Building the Kantorovich potential of five electrons on 9 sites of a simple cubic lattice

A finite lattice model has five electrons, at most two per site. The sites are A (2,1,0), B (3,1,0), C (2,0,1), D (0,1,1), E (1,1,1), F (2,1,1), G (2,2,1), H (1,1,2), J (2,1,2). The softened Coulomb pair energy 120/√(r² + 1) is rounded to w = 85, 69, 60, 54, 49, 40, 36 at squared distances r² = 1, 2, 3, 4, 5, 8, 10. A pair on one site has w = 120. The mean occupations are ρ = A 0.6, B 0.3, C 0.6, D 0.3, E 0.75, F 0.85, G 0.55, H 0.5, J 0.55. A plan is a mixture of configurations (lists of occupied sites) with these means, and V is the least mean repulsion of any plan. No quantum state with these occupations has less.

The pair energies are
    A   B   C   D   E   F   G   H   J
A 120  85  69  49  69  85  69  49  54
B     120  60  36  49  69  60  40  49
C         120  49  69  85  54  60  69
D             120  85  54  49  69  49
E                 120  85  69  85  69
F                     120  85  69  85
G                         120  60  69
H                             120  85
J                                 120

Given any potential u on the sites, call a configuration's repulsion minus its sum of u its net energy. If c is the lowest of the 882 net energies, averaging gives V ≥ c + Σ u_i ρ_i. Start from u = 0. The lowest configuration is BCDGH, so V ≥ c = 60 + 36 + 60 + 40 + 49 + 54 + 60 + 49 + 69 + 60 = 537.

If every lowest configuration has at most k electrons in a set S, but ρ(S) > k, raising u on S by δ gains δ(ρ(S) − k), until a fuller configuration ties. Each step scans many sets for an S with a large gain. It lists the configurations that are lowest, then one that ties with them soonest and its present net energy.
1. S = EF has ρ = 1.6 but gets none from BCDGH. BCDEG has 1 there, at 580, so δ = 43. Now u = (0, 0, 0, 0, 43, 43, 0, 0, 0), c = 537, V ≥ 605.8.
2. S = ACEFGHJ has ρ = 4.4 but gets 3 from BCDEG, BCDGH. BCEGH has 4 there, at 606 − 43 = 563, so δ = 26. Now u = (26, 0, 26, 0, 69, 69, 26, 26, 26), c = 459, V ≥ 642.2.
3. S = ACEFHJ has ρ = 3.85 but gets at most 3 from BCDEG, BCDGH, BCEGH. ACEGH has 4 there, at 653 − 26 − 26 − 69 − 26 − 26 = 480, so δ = 21. Now u = (47, 0, 47, 0, 90, 90, 26, 47, 47), c = 396, V ≥ 660.05.
4. S = FG has ρ = 1.4 but gets 1 from ACEGH, BCEGH. BEFGH has 2 there, at 671 − 90 − 90 − 26 − 47 = 418, so δ = 22. Now u = (47, 0, 47, 0, 90, 112, 48, 47, 47), c = 374, V ≥ 668.85.
5. S = ACDEFJ has ρ = 3.65 but gets at most 3 from ACEGH, BCEGH, BEFGH. ACEGJ has 4 there, at 660 − 47 − 47 − 90 − 48 − 47 = 381, so δ = 7. Now u = (54, 0, 54, 7, 97, 119, 48, 47, 54), c = 353, V ≥ 673.4.
6. S = ABFGHJ has ρ = 3.35 but gets 3 from ACEGH, ACEGJ, ADEFJ, BDEFJ. ADFFH has 4 there, at 703 − 54 − 7 − 119 − 119 − 47 = 357, so δ = 4. Now u = (58, 4, 54, 7, 97, 123, 52, 51, 58), c = 341, V ≥ 674.8.
7. S = HJ has ρ = 1.05 but gets 1 from ACEGH, ACEGJ, ADEFJ, ADFFH, BDEFJ, BDFFH. AEFHJ has 2 there, at 735 − 58 − 97 − 123 − 51 − 58 = 348, so δ = 7. Now u = (58, 4, 54, 7, 97, 123, 52, 58, 65), c = 334, V ≥ 675.15.
8. S = CDEFGHJ has ρ = 4.1 but gets 4 from ACEGH, ACEGJ, ADEFJ, ADFFH, AEFHJ, BDEFJ, BDFFH. CEFGH has 5 there, at 721 − 54 − 97 − 123 − 52 − 58 = 337, so δ = 3. Now u = (58, 4, 57, 10, 100, 126, 55, 61, 68), c = 322, V ≥ 675.45.
9. S = ABCEF has ρ = 3.1 but gets 3 from ACEGH, ACEGJ, ADEFJ, ADFFH, AEFHJ, BDEFJ, BDFFH, CEFGH. ACEFH has 4 there, at 725 − 58 − 57 − 100 − 126 − 61 = 323, so δ = 1. Now u = (59, 5, 58, 10, 101, 127, 55, 61, 68), c = 319, V ≥ 675.55.

The lowest configurations can now be mixed into ρ, and such a plan attains the bound:
probability | configuration | repulsion | sum of u
0.45 | ACEGJ | 69 + 69 + 69 + 54 + 69 + 54 + 69 + 69 + 69 + 69 = 660 | 341
0.15 | BDFFH | 36 + 69 + 69 + 40 + 54 + 54 + 69 + 120 + 69 + 69 = 649 | 330
0.1 | ADFFH | 49 + 85 + 85 + 49 + 54 + 54 + 69 + 120 + 69 + 69 = 703 | 384
0.1 | CEFGH | 69 + 85 + 54 + 60 + 85 + 69 + 85 + 85 + 69 + 60 = 721 | 402
0.05 | AEFHJ | 69 + 85 + 49 + 54 + 85 + 85 + 69 + 69 + 85 + 85 = 735 | 416
0.05 | BCEFH | 60 + 49 + 69 + 40 + 69 + 85 + 60 + 85 + 85 + 69 = 671 | 352
0.05 | BDEFJ | 36 + 49 + 69 + 49 + 85 + 54 + 49 + 85 + 69 + 85 = 630 | 311
0.05 | BEFFH | 49 + 69 + 69 + 40 + 85 + 85 + 85 + 120 + 69 + 69 = 740 | 421
Hence V = 0.45·660 + 0.15·649 + 0.1·703 + 0.1·721 + 0.05·735 + 0.05·671 + 0.05·630 + 0.05·740 = 675.55, which is 265.91 below the mean field, ½Σ_ij w_ij ρ_i ρ_j ≈ 941.46. Relative to that 265.91, the gap was 52% initially, 13% after step 2, 0.81% after step 5, 0.15% after step 7 and 0.038% after step 8.

Since c doesn't depend on ρ, the same u is a tangent bound for every other density:
charge moved | tangent bound | exact | an optimal plan
0.15 from A to F | 675.55 + 0.15·68 = 685.75 | 687.15 | 0.3 ACEGJ + 0.2 CEFGH + 0.15 BEFFH + 0.1 BDFFH + 0.05 ACDFJ + 0.05 ADFFJ + 0.05 AEFHJ + 0.05 BDEFJ + 0.05 CDFGJ
0.3 from G to C | 675.55 + 0.3·3 = 676.45 | 678.55 | 0.25 ACDFJ + 0.25 BCEFH + 0.15 ACEGJ + 0.1 ACEFH + 0.1 CEFGH + 0.05 ACEFJ + 0.05 AEFHJ + 0.05 BDEFJ
0.45 from C to J | 675.55 + 0.45·10 = 680.05 | 686.5 | 0.25 ADFGJ + 0.25 BEFHJ + 0.2 AEFHJ + 0.1 ACEGJ + 0.05 AEGHJ + 0.05 BEFGJ + 0.05 CEFGJ + 0.05 DEFGJ
0.6 from A to G | 675.55 − 0.6·4 = 673.15 | 688.05 | 0.25 BEFGH + 0.25 CDFGJ + 0.2 CEFGH + 0.15 CEGGJ + 0.05 BEFGJ + 0.05 DEFGJ + 0.05 EFGHJ